Saturation field of competing exchange on the line graph of the Cairo pentagonal lattice, J = (1, 1, −1, 0.4)

Spins 1/2 sit on the infinite line graph of the Cairo pentagonal lattice (a site on each of its bonds, with two sites joined if those bonds meet). Its 2D cell has ten sites (A1 to A8, B1, B2), and B2(−1,0) is B2 shifted by (−1,0) cells. Each cell's 24 bonds form four symmetry classes:
class 1, J₁ = 1: A1–A5, A1–A8, A2–A3, A2–A6, A3–A4, A4–A6, A5–A7, A7–A8 (making squares)
class 2, J₂ = 1: A1–A7, A2–A4, A3–A6, A5–A8 (making dimers)
class 3, J₃ = −1: A1–B1, A2–B1, A3–B2(−1,0), A4–B1(0,−1), A5–B2, A6–B2, A7–B1(1,0), A8–B2(0,1) (making four-arm stars)
class 4, J₄ = 0.4: A1–A2, A3–A5(−1,0), A4–A7(−1,−1), A6–A8(0,−1) (making dimers)
H = Σ J Sᵢ·Sⱼ − h Σ Sᶻᵢ counts each bond once, with ħ = 1. Bound h*, the least h at which the fully polarized state is a ground state.

Bounds are rounded outwards (lower ones down, upper ones up), and a tiny safety margin can shift even round values. Gaps come from the printed bounds.

Let p₁, p₂, p₃, p₄ average the singlet projector Π = 1/4 − S·S by class, and n average ν = 1/2 − Sᶻ. A cell's energy exceeds the polarized state's by −8p₁ − 4p₂ + 8p₃ − 1.6 p₄ + 10hn. Since 0 ≤ Πᵢⱼ ≤ νᵢ + νⱼ, and the antiferromagnetic couplings sum to 3.4 at A1 and 0 at B1, h* ≤ 3.4.

Give a magnon, or one flipped spin, the amplitudes u = 0, 0, 0, 1, 0, −1, −1, 1, 0, 0 on A1, A2, A3, A4, A5, A6, A7, A8, B1, B2 in every cell. A bond's Π is then (Δu)²/2, and by class Σ(Δu)² is 4 × 1² + 2 × 2² = 12, 4 × 1² = 4, 4 × 1² = 4 and 2 × 2² = 8. So h* ≥ (12 + 4 − 4 + 0.4 × 8)/(2 × 4) = 19/10 = 1.9.

A search for compact bound states of two, three or four magnons found none that beats one magnon.

Spread the coefficients of −8p₁ − 4p₂ + 8p₃ − 1.6 p₄ + 10hn over a cluster to make an operator W, perhaps with added terms whose weights cancel over equivalent places. If W ≥ 0, then summing its symmetry copies shows that no state lies below the polarized one, so h* ≤ h. Here is one of 12 clusters tried with tuned weights, the best trade-off of bound and simplicity in its size range:
I, A1 with its five neighbours and one further site: A1, A8, A5, A7, B1, A2, B2
The table has the best h at which a search by Newton's method certified each, to 0.001, with the number of free weights in brackets.
cluster | sites | equal weights | tuned weights | added pair terms | added three-site terms | gap relative to 1.900 | seconds
I | 7 | 2.501 | 1.901 (11) | 1.901 (31) | 1.901 (73) | 0.053% | 0.9

The best upper bound is the table's entry for I with tuned weights, whose certificate isn't printed. So 1.900 ≤ h* ≤ 1.901. The two sides are only 0.001 apart.